Boundary terms in a cluster bound for the t–J model on the chain of edge-sharing hexagons at n = 3/4

Spin-½ electrons move on an infinite one-dimensional lattice with sites A, B, C and D in each cell, and the operators c are projected so that no site is doubly occupied. Each cell's bonds, with the far end's cell offset in brackets, are of two types:
  α (legs): A–B, C–D, B–A(1), D–C(1)
  β (rungs): A–C
Coordination numbers are 3 for A and C, and 2 for B and D.

  H = Σ_bonds [−t T_ij + J(S_i·S_j − (1/4) n_i n_j)],

with T_ij = Σ_σ (c†_iσ c_jσ + h.c.), n_i = n_i↑ + n_i↓ and S_i the spin at i. Here t = 1 and J = 0.3. There are n = 3/4 electrons per site, or 3 per cell, and e is the ground-state energy per site.

Take the cluster A0 B0 C0 D0 A1, with sites numbered 1 to 5 in that order. Sites are named by position, so B1 is site B of cell 1. Which equalities between the means of equivalent operators raise its lower bound on e most, once the weights of H's own terms are optimized?

Bounds are rounded outwards (lower ones down, upper ones up). Gaps and percentages come from the printed numbers.

Averaging a ground state over the lattice's symmetries keeps its energy and gives equivalent terms equal means. The equivalent sites are A ~ C and B ~ D. So if a cluster operator h has the same total coefficient, for each type of term, as one cell of H − μ Σ n_i, then 4e − 3μ = ⟨h⟩, which is at least the lowest level λ of h over all sectors of particle number and Sᶻ. Each bound has its own best μ, and a cluster's means refer to a mixture of the lowest states of h with the right density. The cluster has the bonds α 12 25 34, β 13. Equal weights give
  h = −(4/3)(T_12 + T_25 + T_34) − T_13 + 0.4(S_1·S_2 + S_2·S_5 + S_3·S_4) − 0.1(n_1 n_2 + n_2 n_5 + n_3 n_4) + 0.3 S_1·S_3 − 0.075 n_1 n_3 − μ[(2/3)(n_1 + n_3 + n_5) + (n_2 + n_4)],
and e ≥ −0.7637 at μ ≈ 1.10. The largest sector has 30 states. Some of the means that should agree are (uncertified)
  T_12 0.585, T_25 0.488, T_34 0.398;
  S_1·S_2 −0.170, S_2·S_5 −0.349, S_3·S_4 −0.400;
  n_1 n_2 0.379, n_2 n_5 0.495, n_3 n_4 0.572;
  n_1 0.661, n_3 0.714, n_5 0.789;
  n_2 0.702, n_4 0.855.
The optimized weights, at μ = 1.3, round to
  h = −1.72 T_12 − 1.34 T_25 − 0.94 T_34 − T_13 + 0.75 S_1·S_2 + 0.47 S_2·S_5 − 0.02 S_3·S_4 + 0.3 S_1·S_3 + 0.35 n_1 n_2 − 0.47 n_2 n_5 − 0.18 n_3 n_4 − 0.075 n_1 n_3 − 1.58 n_1 − 0.87 n_3 − 0.15 n_5 − 2.06 n_2 − 0.54 n_4.
With 0, 1, 2, … electrons the lowest levels are about 0.00, −3.98, −5.96, −6.876, −6.872, −6.34. The proved minimum gives e ≥ [−6.8759 + 1.3 × 3]/4 ≥ −0.7440. A separate certificate, not shown, has less rounded coefficients, and its own minimum over all particle numbers gives −0.7433.

Upper bounds come from trial states. Uncorrelated sites, filled at random, have energy −27/512. A Fermi sea with one fixed spin direction on each site (a net spin of 0.38 per site) gives e ≤ −0.4978. Matrix-product states of bond dimension 16, 40 and 100 give e ≤ −0.6158, −0.6239 and −0.6262. A gap is the distance from a lower bound to −0.6262, relative to the energy −27/512 + 0.6262 ≈ 0.5735 gained over the uncorrelated sites.

If operators F and G are equivalent in the lattice, a multiple of F − G may be added to h, and the best one forces ⟨F⟩ = ⟨G⟩. We write S_ij = ½ c†_i σ c_j + h.c. (σ being the Pauli matrices). For the five types of operator whose means disagree most, among simple ones on up to three orbitals, imposing just the most violated relation gives
  T_23 − T_45, with mean 0.451: e ≥ −0.7280;
  n_2 T_14 − n_2 T_45, with mean 0.438: e ≥ −0.7247;
  n_5 T_14 − n_1 T_45, with mean 0.436: e ≥ −0.7256;
  n_5 T_23 − n_3 T_45, with mean 0.393: e ≥ −0.7293;
  S_4·S_35 − S_2·S_35, with mean 0.217: e ≥ −0.7300.
Each step below makes such trials and keeps the best, reoptimizing all coefficients. An arrow is a translation, and ~ another symmetry.
step | F | G | their sites | ⟨F⟩, ⟨G⟩ before | both after | lower bound | its rise as a share of the starting gap
1 | n_2 T_14 | n_2 T_45 | B0 A0 D0 ~ B0 D0 A1 | 0.171, −0.267 | 0.033 | −0.7247 | 16%
2 | S_5·S_23 | S_3·S_45 | A1 B0 C0 ~ C0 D0 A1 | 0.038, −0.005 | 0.014 | −0.7231 | 1.4%
3 | S_5·S_24 | S_3·S_24 | A1 B0 D0 ~ C0 B0 D0 | 0.003, −0.061 | −0.034 | −0.7200 | 2.6%
4 | S_2·S_14 | S_2·S_45 | B0 A0 D0 ~ B0 D0 A1 | 0.021, −0.011 | 0.016 | −0.7189 | 0.9%
5 | S_2·S_34 | S_4·S_25 | B0 C0 D0 ~ D0 B0 A1 | 0.039, 0.0002 | 0.019 | −0.7185 | 0.3%
6 | n_3 S_4·S_5 | n_5 S_2·S_3 | C0 D0 A1 ~ A1 B0 C0 | −0.005, −0.053 | −0.036 | −0.7157 | 2.4%
7 | S_2·S_13 | S_4·S_13 | B0 A0 C0 ~ D0 A0 C0 | −0.103, −0.157 | −0.129 | −0.7146 | 0.9%
8 | n_2 S_3·S_4 | n_4 S_2·S_5 | B0 C0 D0 ~ D0 B0 A1 | −0.178, −0.203 | −0.174 | −0.7130 | 1.4%
9 | n_4 T_23 | n_2 T_45 | D0 B0 C0 ~ B0 D0 A1 | 0.083, 0.045 | 0.058 | −0.7122 | 0.7%
10 | S_5·S_12 | S_1·S_25 | A1 A0 B0 ~ A0 B0 A1 | −0.230, −0.254 | −0.228 | −0.7110 | 1.0%
11 | n_1 T_45 | n_5 T_14 | A0 D0 A1 ~ A1 A0 D0 | 0.078, 0.059 | 0.066 | −0.7107 | 0.3%
12 | n_3 S_2·S_4 | n_1 S_2·S_4 | C0 B0 D0 ~ A0 B0 D0 | 0.030, 0.019 | 0.028 | −0.7103 | 0.3%

At step 3 the largest mismatch, 0.101 between n_4 T_23 and n_2 T_45, would have gained 0.0017, against 0.0031 for the one kept.

Optimizing the weights of H's terms imposes 9 relations and gives −0.7433. Whole families add to that:
family | more relations | lower bound | share of that gap closed
+ S_k·S_ij | 14 | −0.7180 | 22%
+ n_k T_ij | 14 | −0.7182 | 21%
+ T_ij | 2 | −0.7248 | 16%
+ n_k S_i·S_j | 14 | −0.7263 | 15%
+ S_i·S_j | 2 | −0.7373 | 5.1%
+ n_i n_j | 2 | −0.7410 | 2.0%
+ n_k n_i n_j | 4 | −0.7410 | 2.0%
+ the families on up to two orbitals together | 6 | −0.7224 | 18%
+ the families on up to three orbitals together | 52 | −0.7071 | 31%
The single families' largest mismatches at the optimized weights are S_4·S_35 0.191 against S_2·S_35 −0.026; n_2 T_14 0.171 against n_2 T_45 −0.267; T_23 0.168 against T_45 −0.283; n_2 S_1·S_4 −0.058 against n_2 S_4·S_5 −0.147; S_1·S_4 −0.028 against S_4·S_5 −0.199; n_4 n_5 0.557 against n_1 n_4 0.533; n_2 n_4 n_5 0.379 against n_1 n_2 n_4 0.355.
The last row took 0.4 s from a warm start, and the twelve chosen relations reach 91% of its gain over their starting point.

The gap 0.0809 of the best bound splits among the terms of H by the difference of their uncertified means:
term | coefficient per site | mean in the bound | in the best trial state | part of the gap
T_ij on α bonds | −1 | 0.481 | 0.407 | 0.074
S_i·S_j on α bonds | 0.3 | −0.241 | −0.150 | 0.027
n_i n_j on α bonds | −0.075 | 0.505 | 0.523 | −0.001
T_ij on β bonds | −0.25 | 0.396 | 0.458 | −0.016
S_i·S_j on β bonds | 0.075 | −0.105 | −0.157 | −0.004
n_i n_j on β bonds | −3/160 | 0.494 | 0.462 | 0.001

Result: −0.7071 ≤ e ≤ −0.6262, a gap of 14%. The lower bound comes from adding the families on up to three orbitals together, by a separate certificate that is not shown. The best mean-field energy found, −0.4978, is too high by 0.1284 to 0.2093.